The ground-state spin of Mn₁₀Cu₅ as a polyhedron of 5 triangles and 7 pentagons

Sites 1…5, 7, 9, 11, 13, 14 are Mn²⁺ (s = 5/2); sites 6, 8, 10, 12, 15 are Cu²⁺ (s = 1/2). H = Σ J Sᵢ·Sⱼ over 25 bonds (model values, cm⁻¹):
J = 30 on 1–8, 2–10, 3–12, 4–15, 5–6, 6–7, 6–14, 7–8, 8–9, 9–10, 10–11, 11–12, 12–13, 13–15, 14–15
J = 3 on 1–2, 1–5, 2–3, 3–4, 4–5, 7–9, 7–14, 9–11, 11–13, 13–14
Without diagonalizing, which total spin from 1/2 to 55/2 has the least energy E(S)? M is the total Sᶻ.

Bounds are rounded outwards (lower ones down, upper ones up). Differences and the percentage come from the printed bounds.

Lieb–Mattis fails on the loop 6–7–14–6, with its 3 antiferromagnetic bonds. A best collinear state turns 3, 4, 6, 8, 10, 13 down and frustrates 1–2, 1–5, 3–4, 7–9, 7–14, 9–11, 11–12, 14–15, for an energy −750 + 2×187.5 = −375 and |M| = 19/2. Others tie with it at |M| = 1/2, 7/2, 9/2, 11/2, 17/2, 25/2, 27/2, 35/2 and 45/2. A matrix-product state certifies E(1/2) ≤ −558.56. Any sector with a lower bound above that is out.

Split H − 35.25M into solvable pieces, whose minima add up to a lower bound. S(A) sums the spins on the sites A, and a ⊗ b → c gives the sizes of two spins and of their sum. M′ is a piece's own M:
  3 S₁·S₂ − 15M′ is least at 5/2 ⊗ 5/2 → 4: 3×1.25 − 15×4 = −56.25; likewise S₁·S₅, S₂·S₃, S₃·S₄ and S₄·S₅
  6.3 S₁·S₈ − 5.25M′ is least at 5/2 ⊗ 1/2 → 2: 6.3×(−1.75) − 5.25×2 = −21.525; likewise S₂·S₁₀, S₃·S₁₂, S₄·S₁₅ and S₅·S₆
  23.7 S₆·S(5,7,14) is least at 1/2 ⊗ 15/2 → 7: 23.7×(−4.25) = −100.725; likewise S₈·S(1,7,9), S₁₀·S(2,9,11), S₁₂·S(3,11,13) and S₁₅·S(4,13,14)
  3.3 S₇·S(6,8) − 8.25M′ is least at 5/2 ⊗ 1 → 3/2: 3.3×(−3.5) − 8.25×(3/2) = −23.925; likewise S₉·S(8,10), S₁₁·S(10,12), S₁₃·S(12,15) and S₁₄·S(6,15)
  1.5 S(6,7,14)² − 13.5M′ is least at spin 7/2: 1.5×15.75 − 13.5×(7/2) = −23.625; likewise S(7,8,9)², S(9,10,11)², S(11,12,13)² and S(13,14,15)²
Bonds in several pieces get their full J: 23.7 + 6.3 = 30 on 1–8; 23.7 + 3.3 + 3 = 30 on 6–7 (and bonds equivalent by symmetry). The pieces' fields total 2×15 + 5.25 = 35.25 on 1…5; 13.5 + 2×8.25 + 5.25 = 35.25 on 6, 8, 10, 12, 15; 2×13.5 + 8.25 = 35.25 on 7, 9, 11, 13, 14. Subtract the squares' s(s+1) terms, 136.875. The sum is −5×56.25 − 5×21.525 − 5×100.725 − 5×23.925 − 5×23.625 − 136.875 = −1267.125, so at M = S, E(S) ≥ −1267.125 + 35.25S. That reaches −558.56 at S ≈ 20.10, and excludes S ≥ 41/2.

A moment bound minimizes ⟨H⟩ requiring only ⟨O†O⟩ ≥ 0 for spin polynomials O of a given degree (at degree 3, scalars and vectors on connected sites), and that S² acts as S(S+1) in the moments used. Optimality adds two facts about a sector's lowest state: ⟨[H, Sᵢ·Sⱼ×Sₖ]⟩ = 0, and ⟨[O, [H, O]]⟩ ≥ 0 for O = Σ c Sᵢ·Sⱼ. Certified bounds on E(S) (costs are for S = 1/2), with a dash where one wasn't run:
S | multiplets | degree 1 (15 moments, <0.1 s) ≥ | degree 2 (561, 0.8 s) ≥ | + optimality (561, 1 s) ≥ | + degree 3 (2192, 10 s) ≥ | trial ≤
1/2 | 4,193,730 | −936.11 | −576.64 | −574.33 | −567.79 | −558.56
3/2 | 8,021,114 | −936.24 | −576.67 | −574.46 | −568.03 | −558.03
5/2 | 1.1×10⁷ | −936.47 | −576.62 | −574.43 | −567.98 | −557.47
7/2 | 1.3×10⁷ | −936.79 | −576.48 | −574.27 | −567.77 | −557.30
9/2 | 1.5×10⁷ | −937.19 | −576.28 | −574.00 | −567.44 | −556.85
11/2 | 1.5×10⁷ | −937.67 | −576.00 | −573.60 | −566.98 | −556.02
13/2 | 1.4×10⁷ | −938.23 | −575.59 | −573.02 | −566.36 | −555.03
15/2 | 1.3×10⁷ | −938.87 | −574.95 | −572.19 | – | −554.47
17/2 | 1.1×10⁷ | −939.58 | −573.90 | −571.00 | – | −553.69
19/2 | 9,209,010 | −940.35 | −572.26 | −569.35 | – | −552.87
21/2 | 7,255,550 | −941.17 | −569.94 | −567.12 | – | −551.61
23/2 | 5,462,398 | −942.05 | −566.85 | −564.20 | – | –
25/2 | 3,927,782 | −942.96 | −562.93 | −560.50 | – | –
27/2 | 2,694,490 | −943.91 | −558.10 | – | – | –
29/2 | 1,760,390 | −944.89 | −552.30 | – | – | –
31/2 | 1,092,670 | −945.89 | −545.43 | – | – | –
33/2 | 642,270 | −946.89 | −537.34 | – | – | –
35/2 | 356,010 | −947.38 | −527.83 | – | – | –
37/2 | 185,070 | −946.19 | −516.67 | – | – | –
39/2 | 89,585 | −943.10 | −503.62 | – | – | –
The spins not listed are already excluded.

Degree 1 removes none; degree 2 removes S = 27/2 to 39/2; optimality removes none; degree 3 removes none. E(1/2) is enclosed to 9.23 cm⁻¹ (1.7% of 558.56). The bounds don't decide among S = 1/2 to 25/2. The trial energy for S = 3/2 is 0.53 cm⁻¹ above that for 1/2, and E(3/2) is enclosed to 10.

Uncertified, symmetrized ⟨Sᵢ·Sⱼ⟩ at S = 1/2 in the last relaxation (trial state in brackets), for one bond of each symmetry class: −5.24 (−5.49) on 1–2, −1.38 (−1.47) on 1–8, −0.77 (−0.61) on 6–7, −3.37 (−4.86) on 7–9.